Temple's bound with a proved gap for a 12-site piece of the triangular lattice in the Hubbard model

The sites, with one orbital each, lie on a triangular grid:

   1       2
 3   4   5       6   7
   8       9  10  11
            12

The 16 nearest-neighbour bonds are 3–4–5, 6–7, 9–10–11, 1–3, 1–4, 2–5, 3–8, 4–8, 5–9, 6–10, 6–11, 7–11, 9–12 and 10–12. The Hamiltonian is H = −Σ tᵢⱼhᵢⱼ + U Σ nᵢ↑nᵢ↓, where hᵢⱼ = Σσ (c†ᵢσ cⱼσ + h.c.) hops along a bond. The hopping tᵢⱼ is 0.5 on 3–4, and 1 on the other bonds, with U = 3.

With six electrons and total spin 1, this finite lattice model has 23,166 multiplets, with energies E₀ ≤ E₁ ≤ …. We bound E₀ from both sides, using only products of the Hamiltonian with vectors.

Bounds are rounded outwards: lower ones (including Temple's ρ) down, and upper ones (the mean energies) up. Differences and percentages come from the printed numbers.

Temple's inequality says that a state with mean energy m and variance σ² gives E₀ ≥ m − σ²/(ρ − m), provided that m < ρ ≤ E₁. It follows from ⟨(H − E₀)(H − ρ)⟩ ≥ 0. A Ritz value for E₁ is an upper bound, so it can't serve as ρ. But the repulsion is positive, so no level Eⱼ falls as U grows, and at U = 0 all are known. The one-electron levels are −2.8963, −2.4467, −1.7285, −0.9837, 0, 0.2811, 0.5059, 0.7945, 1, 1.4946, 1.8268 and 2.1523. Listing their occupations from the lowest up, the free triplets begin:

level | occupations | energy
E₀ | 2211 | −13.3982
E₁ | 2121 | −12.6800
E₂ | 22101 | −12.4145
E₃ | 1221 | −12.2304
E₄ | 221001 | −12.1334
E₅ | 2112 | −11.9352
E₆ | 2210001 | −11.9086
E₇ | 21201 | −11.6963
E₈ | 22011 | −11.6697
E₉ | 22100001 | −11.6200
E₁₀ | 1212 | −11.4856
E₁₁ | 212001 | −11.4152
E₁₂ | 221000001 | −11.4145
E₁₃ | 220101 | −11.3886
E₁₄ | 12201 | −11.2467
E₁₅ | 2120001 | −11.1904
E₁₆ | 2201001 | −11.1638
E₁₇ | 122001 | −10.9656
E₁₈–E₂₀ | 21111 | −10.9515
E₂₁ | 2210000001 | −10.9199
E₂₂ | 21200001 | −10.9018
E₂₃ | 22010001 | −10.8752
E₂₄ | 1122 | −10.7674

The free E₁ gives ρ = −12.681, but at U = 3 the best trial state has m = −11.977526, which is above it. So start from E₂₄ ≥ −10.768 and raise U in steps, with the start and the steps planned from the numerical low spectrum up to the final U. Eⱼ ≥ x means that at most j levels lie below x, so finding i of them in a window under x leaves at most j − i below the window, there and at all larger U. Residuals verify each value to 10⁻⁴ (3.1 s in all, without the planning).

U | known | eigenvalues found below that | conclusion
0.15 | E₂₄ ≥ −10.768 | −10.7795, −10.7925, −10.8190, −10.8403, −10.8632, −10.8654, −10.8771 | E₁₇ ≥ −10.878
0.4 | E₁₇ ≥ −10.878 | −10.8948, −10.9057, −10.9738, −11.1264, −11.1454, −11.1750, −11.2218, −11.3593, −11.4124, −11.4666 | E₇ ≥ −11.467
0.65 | E₇ ≥ −11.467 | −11.4785, −11.4958 | E₅ ≥ −11.496
1.05 | E₅ ≥ −11.496 | −11.5103, −11.6182 | E₃ ≥ −11.619
1.3 | E₃ ≥ −11.619 | −11.6246 | E₂ ≥ −11.625
1.75 | E₂ ≥ −11.625 | −11.6479 | E₁ ≥ −11.648

So ρ = −11.648 is valid at U = 3, whereas such a chain from E₁₅ or E₁₇ is estimated to end near −11.85 or −11.75. The trial states are Lanczos vectors grown from the free ground triplet, which has Σ⟨nᵢ↑nᵢ↓⟩ = 2×0.0364 + 0.0067 + 0.0620 + 0.0997 + 0.0660 + 2×0.0680 + 0.0315 + 0.0473 + 0.1021 + 0.0326 = 0.6567, and so m ≈ −13.3982 + 3×0.6567. The tridiagonal matrix begins with −11.43, −3.68, −0.47, −1.53, −1.99 on its diagonal and 1.98, 2.72, 5.89, 4.58 beside it. Lehmann's bound is Temple's for the vector of the same Krylov space that makes it highest. Widths are shares of the 0.550 that m gains in all.

Lanczos steps | m ≥ E₀ | σ² | ρ − m | Temple | width | Lehmann | width
0 | −11.428 | 3.93 | −0.220 | no bound | – | no bound | –
1 | −11.9066 | 0.4066 | 0.2586 | −13.48 | 286% | −13.37 | 266%
2 | −11.944 | 0.1233 | 0.296 | −12.37 | 77% | −12.26 | 57%
3 | −11.961 | 0.0496 | 0.313 | −12.12 | 29% | −12.07 | 20%
4 | −11.9688 | 0.0313 | 0.3208 | −12.067 | 18% | −12.017 | 8.8%
6 | −11.975 | 0.00990 | 0.327 | −12.006 | 5.6% | −11.988 | 2.4%
8 | −11.97713 | 0.00184 | 0.32913 | −11.9828 | 1.0% | −11.9799 | 0.50%
10 | −11.97742 | 0.000401 | 0.32942 | −11.9787 | 0.23% | −11.97800 | 0.11%
12 | −11.977499 | 0.000136 | 0.329499 | −11.97792 | 0.077% | −11.97767 | 0.031%
15 | −11.977526 | 0.0000142 | 0.329526 | −11.977570 | 0.0080% | −11.977547 | 0.0038%

Taking E₀ ≈ −11.977526, after three steps the upper bound is off by 0.017 and Temple's by 0.14. The inequality allows the admixed states to sit at ρ, 0.330 above E₀, while their typical excitation energy σ²/(m − E₀) is 0.0496/0.017 ≈ 2.9. The numerical E₁ ≈ −11.114 in place of ρ would narrow Temple's last bracket by a factor of 2.62. Temple's last bound is −11.977570, and Lehmann's best gives −11.977547 ≤ E₀ ≤ −11.977526. This triplet is nondegenerate, with the next at least 0.329526 higher.